Frustrating spins 1/2 on a strip of 6 edge-sharing triangles

All 8 sites have spin s = 1/2. H = Σ J Sᵢ·Sⱼ over 13 bonds:
J = 2 on 2–3, 3–4, 5–6, 6–7
J = 1 on 1–3, 3–5, 4–6, 6–8
J = x on 1–2, 2–4, 4–5, 5–7, 7–8
As x rises from 0, bound the first point x* at which the ground state's total spin changes.

Bounds are rounded outwards (lower ones down, upper ones up), and the intercepts and slopes of the states' lines are rounded up. Percentages come from the printed bounds.

Write H = A + xB. For x ≤ 0, Lieb–Mattis applies to the sublattices {1,2,4,5,7,8} and {3,6}, of spins 6×1/2 = 3 and 2×1/2 = 1, so S = 2. Let E be the lowest energy with S = 2, and F that of the other 4 sectors. Certified diagonalization (<0.1 s) gives, at x = 0:
S | multiplets | energy ≥ | slope ⟨B⟩ ≤
0 | 14 | −4.107 | 0.821
1 | 28 | −4.410 | 0.973
2 | 20 | −4.648 | 1.181
3 | 7 | −1.210 | 1.219
4 | 1 | 2.999 | 1.251

Split B into solvable pieces, with S(…) summing spins:
  S₂·S(1,4) ≥ −(1/2)×(1 + 1) = −1; likewise S₇·S(5,8)
  S₄·S₅ ≥ −(1/2)×(1/2 + 1) = −0.75
So B ≥ −2×1 − 0.75 = −2.75. By Weyl, F ≥ −4.41 − 2.75x while E's state at x = 0 gives E ≤ −4.647 + 1.181x, so x* ≥ 0.237/3.931 ≥ 0.0602.

E and F are concave, so they lie above their chords and below their states' lines ⟨A⟩ + x⟨B⟩. The spin holds while one of E's lines is under F's chords, and has changed once one of F's lines is under E's chords. A coarse scan first finds the spin changed at x = 1, so start there.
x = 1: E ≥ −3.491 with line −4.611 + 1.122x, and F ≥ −4.587 (S = 0) with line −3.201 − 1.384x.
  −4.647 + 1.181x minus F's chord is −0.237 at 0 and 1.121 at 1, so x* ≥ 1×0.237/1.358 ≥ 0.17.
  −3.201 − 1.384x minus E's chord is 1.447 at 0 and −1.094 at 1, so x* ≤ 1×1.447/2.541 ≤ 0.57.
x = 0.4: E ≥ −4.179 with line −4.644 + 1.166x, and F ≥ −4.071 (S = 1) with line −4.313 + 0.608x.
  [0, 0.4] is safe: at worst, at 0.4, −4.177 < −4.071.
  −4.644 + 1.166x minus F's chord is −0.1066 at 0.4 and 1.109 at 1, so x* ≥ 0.4 + 0.6×0.1066/1.2156 ≥ 0.45.
x = 0.6: E ≥ −3.947 with line −4.639 + 1.156x, and F ≥ −4.107 (S = 0) with line −3.515 − 0.984x.
  −4.644 + 1.166x minus F's chord is −0.1066 at 0.4 and 0.1626 at 0.6, so x* ≥ 0.4 + 0.2×0.1066/0.2692 ≥ 0.479.
  −3.515 − 0.984x minus E's chord is 0.2704 at 0.4 and −0.1584 at 0.6, so x* ≤ 0.4 + 0.2×0.2704/0.4288 ≤ 0.527.
x = 0.5: E ≥ −4.063 with line −4.642 + 1.161x, and F ≥ −4.021 (S = 1) with line −4.216 + 0.393x.
  [0.4, 0.5] is safe: at worst, at 0.5, −4.061 < −4.021.
  −4.642 + 1.161x minus F's chord is −0.0405 at 0.5 and 0.1616 at 0.6, so x* ≥ 0.5 + 0.1×0.0405/0.2021 ≥ 0.5200.
x = 0.53: E ≥ −4.0274 with line −4.6415 + 1.1591x, and F ≥ −4.041 (S = 0) with line −3.5695 − 0.8892x.
  −4.6415 + 1.1591x minus F's chord is −0.04095 at 0.5 and 0.013823 at 0.53, so x* ≥ 0.5 + 0.03×0.04095/0.054773 ≥ 0.5224.
  −3.5695 − 0.8892x minus E's chord is 0.0489 at 0.5 and −0.013376 at 0.53, so x* ≤ 0.5 + 0.03×0.0489/0.062276 ≤ 0.5236.

So 0.5224 ≤ x* ≤ 0.5236. The width is 0.23% of the lower end, and Weyl's bound reached 12% of that end. To first order in x, S = 1 would cross at (−4.41 + 4.648)/(1.181 − 0.973) ≈ 1.14. Classical spins start to cant near 0.543. Further diagonalization finds a ground state with S = 0 at x = 0.525, 1, 1.5, 2, 3, 5 and 10.